A random-field ferromagnet on the square lattice, repeating every 30 sites

The infinite square lattice consists of the integer points (x, y), with metric R² = x² + y². Spins σ = ±1 have H = −Σ J σσ′ − Σ η σ, with bonds on the pairs at R² = 1. The couplings have periods (6,0) and (0,5). Counting x from 0 along each row, the rows y = 0 to 4 of a cell are abcdef, ghijkl, mnopqr, stuvwx, yzABCD. Two letters name a bond, which may cross into the next cell. Unless listed, J = 1 and η = 0.

Sample 1: η = −1 on i, m, v; η = 1 on n, r; η = −2 on b, B; η = 2 on j, u; η = −3 on l, A; η = 3 on p, w; η = −4 on z; η = 4 on a, d, e, o.
Sample 2: η = −1 on g; η = 1 on D; η = −2 on y; η = 3 on p, u, v; η = −4 on i, j, n, C; η = 4 on q, t.
Sample 3: η = −1 on c, t, z, C, D; η = 1 on b, q, s, u, x; η = −2 on f, i; η = 2 on g, k, r, y; η = −3 on d, B; η = 3 on a; η = −4 on j, n, p; η = 4 on o.
Sample 4: η = 1 on b, c, l, C; η = −2 on r, t, w; η = 2 on i, p, v, B; η = −3 on u, x; η = 3 on k; η = −4 on n, o, s, y; η = 4 on f, m, q, A.

Bound each sample's ground-state energy per cell, E₀, over all configurations of the infinite lattice.

Per cell, E = −S + 2W, where S is the sum of the strengths |J| and |η|, and W is that sum over the broken (positive) terms. A path of bonds between opposite fields, written [a…b], must break a bond or an end's field. If such paths are weighted so that those through each term add to at most its strength, their total weight is at most W. Those tried here repeat no letter and have at most 6 terms.

Sample 1 has S = 105. Its shortest candidates have 3 terms ([ab], [dB], [ij], [io], [lr], [mn], [mr], [pv], [uA], [uv], [vw]), and the best weights give W ≥ 7. Breaking ab, dB, mn, uA, i, r, v in every cell (a single letter is a field) would pay for these, but gives [agm] no break. Allowing up to 4, 5 terms (47, 151 candidates) gives 15, 16.
The certificate puts weight 1 on [ab], [dB], [ij], [lr], [mn], [pv], [uA], [agl], [ayz], [jkl], [utz], [wvB], [bhno], [dcbz], [oicA], [wCBA]. So E₀ ≥ −105 + 2·16 = −73.
Setting σ = −1 only on b, c, z, A, B breaks ab, bh, cd, ci, dB, tz, uA, vB, yz, BC, i, l, m, v, so W = 16 and E₀ = −73. The shortest paths proved 44% of W.

Sample 2 has S = 97. Its shortest candidates have 3 terms ([CD], [jp], [nt], [yD]), and the best weights give W ≥ 3. Breaking jp, nt, D in every cell would pay for these, but gives [iou] no break. Allowing up to 4, 5, 6 terms (18, 64, 189 candidates) gives 10, 12, 13.
The certificate puts weight 1 on [jp], [nt], [yD], [iop], [jkq], [nou], [qwC], [tzy], [vBC], [gmst], [icAu], [nmrq], [vwxDC]. So E₀ ≥ −97 + 2·13 = −71.
Setting σ = +1 only on p, q, t, u, v, w breaks jp, kq, nt, op, ou, qr, st, tz, uA, vB, wx, wC, D, so W = 13 and E₀ = −71. The shortest paths proved 23% of W.

Sample 3 has S = 107. Its shortest candidates have 3 terms ([af], [bc], [bz], [io], [jk], [no], [op], [pq], [st], [tu], [xD], [yD], [yz]), and the best weights give W ≥ 10. Breaking af, io, jk, no, op, pq, b, t, z, D in every cell would pay for these, but gives [abc] no break. Allowing up to 4, 5 terms (74, 226 candidates) gives 18, 20.
The certificate puts weight 1 on [af], [io], [jk], [no], [op], [tu], [yz], [abc], [bhn], [dek], [flg], [ghi], [nts], [pqr], [rxD], [xwC], [agmn], [ouAB], [qwvB], [yDCB]. So E₀ ≥ −107 + 2·20 = −67.
Setting σ = +1 only on a, g, k, l, m, o, q, r, s, x, y breaks ab, af, ek, fl, gh, io, jk, mn, no, op, ou, pq, qw, st, wx, xD, yz, yD, b, u, so W = 20 and E₀ = −67. The shortest paths proved 50% of W.

Sample 4 has S = 119. Its shortest candidates have 3 terms ([io], [lr], [mn], [mr], [ms], [op], [qr], [qw], [uA], [uv], [vw], [wC]), and the best weights give W ≥ 10. Breaking io, mn, ms, op, uv, uA, r, w in every cell would pay for these, but gives [bhn] no break. Allowing up to 4 terms (59 candidates) gives 18.
The certificate puts weight 1 on [io], [ms], [mn], [mr], [op], [qr], [uA], [uv], [vw], [bzt], [fDy], [fay], [ihn], [lrx], [qwx], [wCB], [xDC], [yzA]. So E₀ ≥ −119 + 2·18 = −83.
Setting σ = −1 only on n, o, s, t, u, w, x, y, z, D breaks ay, bz, fD, hn, io, mn, ms, op, qw, rx, uv, uA, vw, wC, zA, CD, r, so W = 18 and E₀ = −83. The shortest paths proved 56% of W.

All this took 0.2 s, with the cell's paths already listed.